How strongly can electrons and light ions of charge 2 bind?

Electrons of charge −1 and principal masses 1, 1 and 5 neutralize ions of charge 2 and mass 1, in three dimensions, with Coulomb forces, in Hartree units. Both are fermions, whose numbers of flavours (spins and valleys, electrons first) are (2, 2), (2, 8), (4, 4), (8, 4) or (12, 1). We bound e, the least energy per ion over all numbers of particles.

The ratios of lower to upper bounds come from the printed numbers, and are rounded up.

Freeze one species, and let the other, with ν flavours and density ρ, move among them. By the Lieb–Thirring inequality its kinetic energy is at least K∫ρ^(5/3), with K = 0.3(6π²/(1.456ν))^(2/3)/m, where the geometric mean mass m is 1.71 for electrons and 1 for ions. Each step is rounded to the safe side.

Baxter's inequality bounds the whole Coulomb energy by −pΣ1/Dᵢ, Dᵢ being a moving particle's distance to the nearest frozen one, and p = 5 for electrons or 8 for ions. Add and subtract μ for each moving particle. Minimizing over ρ, the well (p/r − μ)₊ around each frozen particle costs at most w/√μ, with w = (π²/2)(0.6/K)^(3/2)p³. So e ≥ −2μ − w/√μ for electrons, and −μ − 2w/√μ for ions.

Flavours | (2, 2) | (2, 8) | (4, 4) | (8, 4) | (12, 1)
electrons move: K | 1.307 | 1.307 | 0.8234 | 0.5187 | 0.3958
w | 191.9 | 191.9 | 383.7 | 767.5 | 1152
best μ | 13.2 | 13.2 | 21.0 | 33.3 | 43.6
e ≥ | −79.3 | −79.3 | −126 | −200 | −262
ions move: K | 2.235 | 0.8869 | 1.408 | 1.408 | 3.547
w | 351.5 | 1406 | 702.9 | 702.9 | 175.8
best μ | 49.8 | 126 | 79.1 | 79.1 | 31.4
e ≥ | −150 | −377 | −238 | −238 | −94.2

Thomas–Fermi theory keeps the screening. By Teller's theorem its molecules lie above their separate atoms. For an atom of charge z, any screened potential zχ(br)/r with χ(0) = 1 gives E ≥ −1.6π(0.6/K)^(3/2)z^(5/2)I/√b − z²bJ/2, with I = ∫χ^(5/2)dy/√y and J = ∫χ′²dy. The best b turns that into −cz^(7/3)/K.

χ(y) | I, a Beta function | J | c ≤
(1 − y)⁵, cut at 1 | B(1/2, 27/2) = 0.4869 | 25/9 | 2.298
(1 − y)⁶, cut at 1 | B(1/2, 16) = 0.4466 | 36/11 | 2.291
(1 + y)^(−3/2) | B(1/2, 13/4) = 1.022 | 9/16 | 2.212
(1 + y)^(−6) | B(1/2, 29/2) = 0.4695 | 36/13 | 2.241

By the Lieb–Oxford inequality, exchange and correlation gain at most 1.64∫ρ^(4/3). A share x of the kinetic energy caps that at 1.64²/(4xK) for each moving particle (all for unit charge; moving ions have z = 1/2, and 16 times the energy). So e ≥ −a/(1 − x) − s/x, which at best is −(√a + √s)², with the atoms' a = 11.15/K and s = 1.3448/K for electrons, and 14.05/K and 10.7584/K for ions. Finally, split H = (T₁ + θV) + (T₂ + (1 − θ)V) to use both kinetic energies. Bounds −A and −B go with the coupling's square, so e ≥ −θ²A − (1 − θ)²B, or −AB/(A + B) at best.

Flavours | (2, 2) | (2, 8) | (4, 4) | (8, 4) | (12, 1)
electrons move: a | 8.531 | 8.531 | 13.55 | 21.50 | 28.18
s | 1.029 | 1.029 | 1.634 | 2.593 | 3.398
e ≥ | −15.5 | −15.5 | −24.6 | −39.1 | −51.2
ions move: a | 6.287 | 15.85 | 9.979 | 9.979 | 3.962
s | 4.814 | 12.14 | 7.641 | 7.641 | 3.034
e ≥ | −22.2 | −55.8 | −35.1 | −35.1 | −14.0
electrons' θ, by Teller | 0.59 | 0.78 | 0.59 | 0.47 | 0.21
e ≥, both, by Baxter | −51.9 | −65.6 | −82.4 | −109 | −69.3
e ≥, both, by Teller | −9.13 | −12.2 | −14.5 | −18.5 | −11.0

From above, distant atoms with two electrons in one spherical 1s orbital and the direction-averaged reduced mass 15/26 give e ≤ −1.642. Fermi seas at ion density n give tn^(2/3) − un^(1/3), or −u²/(4t) at best.

Flavours | (2, 2) | (2, 8) | (4, 4) | (8, 4) | (12, 1)
t, kinetic | 8.203 | 6.471 | 5.167 | 3.925 | 6.173
u, exchange | 4.715 | 3.622 | 3.743 | 3.454 | 4.691
e ≤, seas | −0.677 | −0.506 | −0.677 | −0.759 | −0.891
best lower/best upper | 5.57 | 7.43 | 8.84 | 11.3 | 6.70

So the matter is stable, and its binding is known to within a factor that runs from 5.57 to 11.3.